Particular solutions in a notched heptagon

The vertices are A(2, 0), B(5, 0), C(9, 2), D(8, 4), E(3, 3), F(2, 4) and G(0, 1), anticlockwise. Enclose the lowest eigenvalues of the continuum −∇² with hard walls.

Bounds are rounded outwards (lower ones down, upper ones up), and the relative error ε is rounded up.

In polar coordinates about a corner, with θ = 0 on the next side and continuous across the polygon, write [ν] = J_ν(1.09r) sin νθ. If ν is a multiple of 180°/angle, this vanishes on both adjacent sides. The sum u of the terms below solves −∇²u = 1.09²u exactly, and is fitted to be small on the walls. Every fit starts from an accurate finite-element estimate of the level.

corner | angle | terms | r, θ at (4, 1.5) | value there
A | 153.43° | 0.61[1.173] − 0.8[2.346] − 0.05[3.519] | 2.500, 36.9° | −0.12892
B | 153.43° | 0.61[1.173] + 1.24[2.346] − 0.96[3.519] | 1.803, 97.1° | 0.09746
C | 90° | −0.34[2] + 0.43[4] | 5.025, 69.1° | −0.14477
D | 105.26° | 0.48[1.710] + 0.2[3.420] | 4.717, 20.7° | 0.03986
E | 236.31° | 1.26[0.762] − 0.87[1.523] + 0.05[2.285] − 1.03[3.047] − 0.66[3.809] | 1.803, 168.7° | 0.95709
F | 78.69° | 0.36[2.287] | 3.202, 72.3° | 0.04215
G | 82.87° | 0.44[2.172] | 4.031, 33.7° | 0.13006

side | u at its midpoint, corner by corner | proved bound on its size along the side
AB | −0.034 − 0.100 − 0.014 + 0.081 + 0.070 = 0.003 | 0.028
BC | −0.060 + 0.173 − 0.085 + 0.045 − 0.091 = −0.018 | 0.036
CD | 0.2245 − 0.2278 − 0.1980 + 0.1091 + 0.0859 = −0.0063 | 0.013
DE | −0.2138 + 0.5540 − 0.0663 − 0.1579 − 0.1201 = −0.0041 | 0.0079
EF | 0.1415 − 0.3108 + 0.0764 + 0.0096 + 0.0782 = −0.0051 | 0.0083
FG | 0.533 − 0.641 + 0.065 − 0.003 + 0.049 = 0.003 | 0.026
GA | −0.301 + 0.078 − 0.017 + 0.156 + 0.100 = 0.016 | 0.028

On the disc of radius 1.5 about (4, 1.5), the angular mean of u is 0.99293 J₀(1.09r), whose square integrates to 0.99293²π×1.5²(J₀² + J₁²), with J₀ = 0.43540 and J₁ = 0.57312 at the rim. So ‖u‖ ≥ 1.90. Then ε = (wall maximum)√area/‖u‖ ≤ 0.036√24/1.90 ≤ 0.093, and Moler–Payne puts a level between 1.09²/(1 ± ε), in [1.08, 1.31]. It is λ₁, since finite elements prove λ₂ ≥ 1.74. Longer sums, with the wavenumber refitted, give:

terms | relative error ε | lower | upper | time
24 | 0.0049 | 1.184 | 1.197 | 0.4 s
32 | 0.00067 | 1.1899 | 1.1916 | 0.5 s
40 | 0.00016 | 1.19057 | 1.19096 | 0.7 s
48 | 2.6×10⁻⁵ | 1.190738 | 1.190801 | 0.8 s

With one corner left out and all 40 terms placed at the others, ε is 0.31 without E (ν = 0.762), 0.049 without B (ν = 1.173), 0.024 without A (ν = 1.173), 0.0031 without D (ν = 1.710), 0.00070 without F (ν = 2.287), 0.00070 without G (ν = 2.172) and 0.00022 without C (ν = 2).

Higher levels are enclosed in the same way, and numbered by finite-element bounds on their neighbours.

level | the one before ≤ | the next ≥ | ε, 48 terms | enclosure
2 | 1.20 | 2.51 | 2.8×10⁻⁵ | 1.762246 to 1.762345
3 | 1.77 | 3.57 | 4.0×10⁻⁵ | 2.53772 to 2.53793
4 | 2.54 | 4.13 | 0.00018 | 3.6261 to 3.6275